The equation of state of the Hubbard model on the dimerized chain

Spin-½ electrons move on an infinite one-dimensional lattice with sites A and B in each cell. Each cell's bonds, with the far end's cell offset in brackets, are of two types:
  α (strong): A–B, with t = 1
  β (weak): B–A(1), with t = 0.5
Each site has two bonds.

  H = −Σ_bonds t T_ij + Σ_sites U d_i,

with T_ij = Σ_σ (c†_iσ c_jσ + h.c.), n_i = n_i↑ + n_i↓ and d_i = n_i↑ n_i↓. Here U = 12. Let e(n) be the ground-state energy per site at n electrons per site. What do bounds on it prove about the chemical potential, the charge gap at n = 1 and phase separation?

Bounds are rounded outwards (lower ones down, upper ones up), and the lines' intercepts down; a tiny safety margin can shift even round values. Percentages come from the printed numbers.

Lower bounds come from Anderson's argument. In a symmetry-averaged state equivalent terms have equal means, so one cell of H − μ Σ n_i has the same mean as any cluster operator h with the same total coefficient for each type of term. That mean is at least the lowest level of h over all particle numbers. All sites are equivalent. The coefficients are optimized on the sites A0 B0 A1 B1, and then on A0 B0 A1 B1 A2 B2 A3 B3, there with T_ij and S_i·S_j allowed on further pairs (S_i the spin at i), in 8 s a point. Sites are named by position, so B1 is site B of cell 1. Upper bounds are from matrix-product states of bond dimension up to 56. The gap between the two is given relative to the energy that the upper bound gains over uncorrelated sites, filled at random so as to minimize just the on-site terms.

At n = 1, with sites numbered from 1 as listed, the coefficients on four sites, at μ = 5.51, round to
  h = −(T_12 + T_34)/2 − 0.5 T_23 + 0.76(d_1 + d_4)/2 + 23.24(d_2 + d_3)/2 + 0.11(n_1 + n_4)/2 − 11.13(n_2 + n_3)/2.
With 0, 1, 2, … electrons the lowest levels are about 0.00, −6.11, −11.30, −11.333, −11.374, −10.84, −10.32, −4.64, 1.96. The proved minimum gives e ≥ [−11.3736 + 5.51 × 2]/2 = −0.1768.

The table's other lower bounds, including all those on 8 sites, come from separate certificates that are not shown. Unless stated otherwise, what follows uses the better lower bound in each row. Each certificate holds at every density, as a line of slope μ below e(n).
n | lower bound, 4 sites | lower bound, 8 sites | upper bound | uncorrelated sites | gap | the better bound's line
1/6 | −0.2501 | −0.2441 | −0.2404 | 0 | 1.5% | −0.021 − 1.339n
1/4 | −0.3751 | −0.3523 | −0.3442 | 0 | 2.4% | −0.0731 − 1.117n
1/3 | −0.4526 | −0.4377 | −0.4307 | 0 | 1.6% | −0.1174 − 0.961n
1/2 | −0.5893 | −0.5537 | −0.5483 | 0 | 0.98% | −0.4052 − 0.297n
2/3 | −0.5278 | −0.5045 | −0.4945 | 0 | 2.0% | −0.8959 + 0.587n
3/4 | −0.4842 | −0.4495 | −0.4368 | 0 | 2.9% | −1.0548 + 0.807n
1 | −0.1768 | −0.1740 | −0.1737 | 0 | 0.17% | −6.161 + 5.987n
7/6 | 1.6135 | 1.6327 | 1.6402 | 2.0000 | 2.1% | −11.1587 + 10.964n
5/4 | 2.5158 | 2.5505 | 2.5632 | 3.0000 | 2.9% | −11.4158 + 11.173n
Exactly, e(0) = 0 and e(2) = 12.

Since e is convex, its slopes on either side of n lie between those of any chords to a lower and a higher density. The best chords give:
  n = 1/6: μ ≥ (−0.2441 − 0)/(1/6) ≥ −1.47 and μ ≤ (−0.3442 + 0.2441)/(1/12) ≤ −1.20
  n = 1/4: μ ≥ (−0.3523 + 0.2404)/(1/12) ≥ −1.35 and μ ≤ (−0.4307 + 0.3523)/(1/12) ≤ −0.94
  n = 1/3: μ ≥ (−0.4377 + 0.3442)/(1/12) ≥ −1.13 and μ ≤ (−0.5483 + 0.4377)/(1/6) ≤ −0.66
  n = 1/2: μ ≥ (−0.5537 + 0.4307)/(1/6) ≥ −0.74 and μ ≤ (−0.4945 + 0.5537)/(1/6) ≤ 0.36
  n = 2/3: μ ≥ (−0.5045 + 0.5483)/(1/6) ≥ 0.26 and μ ≤ (−0.4368 + 0.5045)/(1/12) ≤ 0.82
  n = 3/4: μ ≥ (−0.4495 + 0.4945)/(1/12) ≥ 0.54 and μ ≤ (−0.1737 + 0.4495)/0.25 ≤ 1.11
  n = 1: μ ≥ (−0.1740 + 0.4368)/0.25 ≥ 1.05 and μ ≤ (1.6402 + 0.1740)/(1/6) ≤ 10.89
  n = 7/6: μ ≥ (1.6327 + 0.1737)/(1/6) ≥ 10.83 and μ ≤ (2.5632 − 1.6327)/(1/12) ≤ 11.17
  n = 5/4: μ ≥ (2.5505 − 1.6402)/(1/12) ≥ 10.92 and μ ≤ (12 − 2.5505)/0.75 ≤ 12.60
The charge gap at n = 1, the jump of the slope, is at most 10.89 − 1.05 = 9.84. Chords cannot show that it is positive.

If two densities coexist, e is linear between them. That rules out these pairs, and any that enclose them:
  0 and 1/4: mixed with weights 1/3 and 2/3, they have energy at least −0.2349, but e(1/6) ≤ −0.2404;
  1/6 and 1/3: mixed with weights 1/2 and 1/2, they have energy at least −0.3409, but e(1/4) ≤ −0.3442;
  1/4 and 1/2: mixed with weights 2/3 and 1/3, they have energy at least −0.4195, but e(1/3) ≤ −0.4307;
  1/3 and 2/3: mixed with weights 1/2 and 1/2, they have energy at least −0.4711, but e(1/2) ≤ −0.5483;
  1/2 and 3/4: mixed with weights 1/3 and 2/3, they have energy at least −0.4843, but e(2/3) ≤ −0.4945;
  2/3 and 1: mixed with weights 3/4 and 1/4, they have energy at least −0.4219, but e(3/4) ≤ −0.4368;
  3/4 and 7/6: mixed with weights 2/5 and 3/5, they have energy at least 0.7998, but e(1) ≤ −0.1737;
  1 and 5/4: mixed with weights 1/3 and 2/3, they have energy at least 1.6423, but e(7/6) ≤ 1.6402;
  7/6 and 2: mixed with weights 9/10 and 1/10, they have energy at least 2.6694, but e(5/4) ≤ 2.5632.

At a given μ the density minimizes e − μn. A line a + sn and a trial value Φ of e − μn then require a + (s − μ)n ≤ Φ.
  At μ = 1 the state with n = 3/4 reaches −1.1868, so n ≥ (−1.1868 + 0.8959)/(0.587 − 1) ≥ 0.70 and n ≤ (−1.1868 + 6.1610)/(5.987 − 1) ≤ 1.00.
  At μ = 3.5 the state with n = 1 reaches −3.6737, so n ≥ (−3.6737 + 1.0548)/(0.807 − 3.5) ≥ 0.97 and n ≤ (−3.6737 + 6.1610)/(5.987 − 3.5) ≤ 1.01.
  At μ = 6 the state with n = 1 reaches −6.1737, so n ≥ (−6.1737 + 1.0548)/(0.807 − 6) ≥ 0.98 and n ≤ (−6.1737 + 11.1587)/(10.964 − 6) ≤ 1.01.
  At μ = 8.5 the state with n = 1 reaches −8.6737, so n ≥ (−8.6737 + 6.1610)/(5.987 − 8.5) ≥ 0.99 and n ≤ (−8.6737 + 11.1587)/(10.964 − 8.5) ≤ 1.01.